Rydberg blockade on a 14-site patch of the square lattice, at detuning Δ = 3

14 atoms sit on a square grid of spacing 1 (dots are empty):
  .  .  1  .  .
  .  2  3  4  5
  6  7  8  9 10
  . 11 12  .  .
  . 13 14  .  .
A radius of 2.1 blockades 43 pairs. No such pair may be doubly excited. In units of half the Rabi frequency, H = −Σ σˣᵢ − Δk on the allowed configurations, where k counts excited atoms and Δ = 3. Bound the lowest energy E₀.

Bounds, including those on Hψ/ψ, ⟨k⟩ and the cliques' levels, are rounded outwards (lower ones down, upper ones up). Widths come from the printed bounds.

Keeping the blockade only inside the cliques {1,3}, {2,6,7,8,11}, {4,5,9,10}, {12,13,14} enlarges the space, which can only lower the energy. Each clique is then a superatom whose drive grows as √size, with lowest level −(3 + √(9 + 4×5))/2 > −4.193, −(3 + √(9 + 4×4))/2 = −4, −(3 + √(9 + 4×3))/2 > −3.792 and −(3 + √(9 + 4×2))/2 > −3.562, so E₀ ≥ −4.193 − 4 − 3.792 − 3.562 = −15.547.

Off-diagonal elements are ≤ 0, so E₀ ≥ min Hψ/ψ for any ψ > 0 (Barta). The N(k) configurations with k excitations leave at most F(k) atoms free to be excited. Take ψ = 1.11ᵏ. Then Hψ/ψ (last column) is lowest for an excited set that leaves the most free:
k | N | such a set | its free atoms | F | −k/1.11 − 3k − 1.11F ≥
0 | 1 | {} | {1…14} | 14 | −15.54
1 | 14 | {1} | {5,6,7,9…14} | 9 | −13.9
2 | 48 | {1,5} | {6,7,11,12,13,14} | 6 | −14.47
3 | 49 | {1,5,6} | {12,13,14} | 3 | −15.04
4 | 12 | {1,5,6,12} | {} | 0 | −15.61
So this ψ gives E₀ ≥ −15.61. From above, ψ = 2.7ᵏ weights the rows by N×7.29ᵏ ≈ 1, 102, 2551, 18,984, 33,892. The unrounded weights give ⟨k⟩ ≥ 3.560, so E₀ ≤ −(3 + 2/2.7)⟨k⟩ ≤ −13.31.

Now let ψ be any function of k. Barta gives E₀ ≥ −15.17 if every ratio r(k) = ψ(k+1)/ψ(k) has F(k)r(k) ≤ 15.17 − 3k − k/r(k−1). Rounding each down:
  r(0) = 15.17/14 → 1.083
  r(1) = (15.17 − 3 − 1/1.083)/9 → 1.249
  r(2) = (15.17 − 6 − 2/1.249)/6 → 1.261
  r(3) = (15.17 − 9 − 3/1.261)/3 → 1.263
and finally 15.17 − 12 − 4/1.263 ≈ 0.0029 ≥ 0. This is a tridiagonal eigenproblem with squared off-diagonals (k+1)F(k) = 14, 18, 18, 12. Rayleigh's upper bound replaces F(k) by its mean (k+1)N(k+1)/N(k), giving 14, 2²×48/14 ≈ 13.7, 3²×49/48 ≈ 9.19, 4²×12/49 ≈ 3.92.

Or each excited atom brings its own factor:
atoms | neighbours | factor | true occupation ≈
1, 6 | 1: {2,3,4,8} | 1.85 | 0.84
5, 13 | 5: {3,4,9,10} | 1.41 | 0.29
10, 14 | 10: {4,5,8,9} | 1.41 | 0.42
2 | 2: {1,3,4,6,7,8,11} | 0.25 | 0.001
4, 11 | 4: {1,2,3,5,8,9,10} | 0.24 | 0.001
9, 12 | 9: {3,4,5,7,8,10,12} | 1.01 | 0.13
3, 7 | 3: {1,2,4,5,7,8,9,12} | 1.22 | 0.05
8 | 8: {1,2,3,4,6,7,9,10,11,12,14} | 0.23 | 0.0001
Of the 124 configurations, none is worse than the first of these three:
  {1,6,10,12} excited, none free: −12 − 2/1.85 − 1/1.41 − 1/1.01 ≥ −14.781
  {1,5,6,12} excited, none free: −12 − 2/1.85 − 1/1.41 − 1/1.01 ≥ −14.781
  {3,6,10,14} excited, none free: −12 − 1/1.22 − 1/1.85 − 2/1.41 ≥ −14.779
So E₀ ≥ −14.781, against −15.61 with one factor.

Barta's and Rayleigh's bounds, each optimized separately, with parameters counted after symmetry and widths relative to the 2.1942 that driving provably gains below −12:
  ψ(k), from the two tridiagonal eigenvalues (4 parameters): [−15.1675, −13.3841], 81%
  a factor per excited atom (8 parameters): [−14.7737, −14.1619], 28%
  × a function of k (11 parameters): [−14.5452, −14.1630], 17%
  × a factor per free atom (18 parameters): [−14.2738, −14.1932], 3.7%
  × pair factors at distance 2 in the blockade graph (35 parameters): [−14.2286, −14.1938], 1.6%
  eigenvector (all 124 configurations): [−14.1943, −14.1942]

Eigenvectors also give E₀ ≥ −13.3389 at Δ = 2.75 and −15.0653 at 3.25. By concavity in Δ, the ground state's ⟨k⟩ lies between 4(14.1942 − 13.3389) = 3.4212 and 4(15.0653 − 14.1942) = 3.4844. So a measurement finds one of the 12 maximum independent sets with probability ≥ ⟨k⟩ − 3 ≥ 0.4212 (numerically 0.56).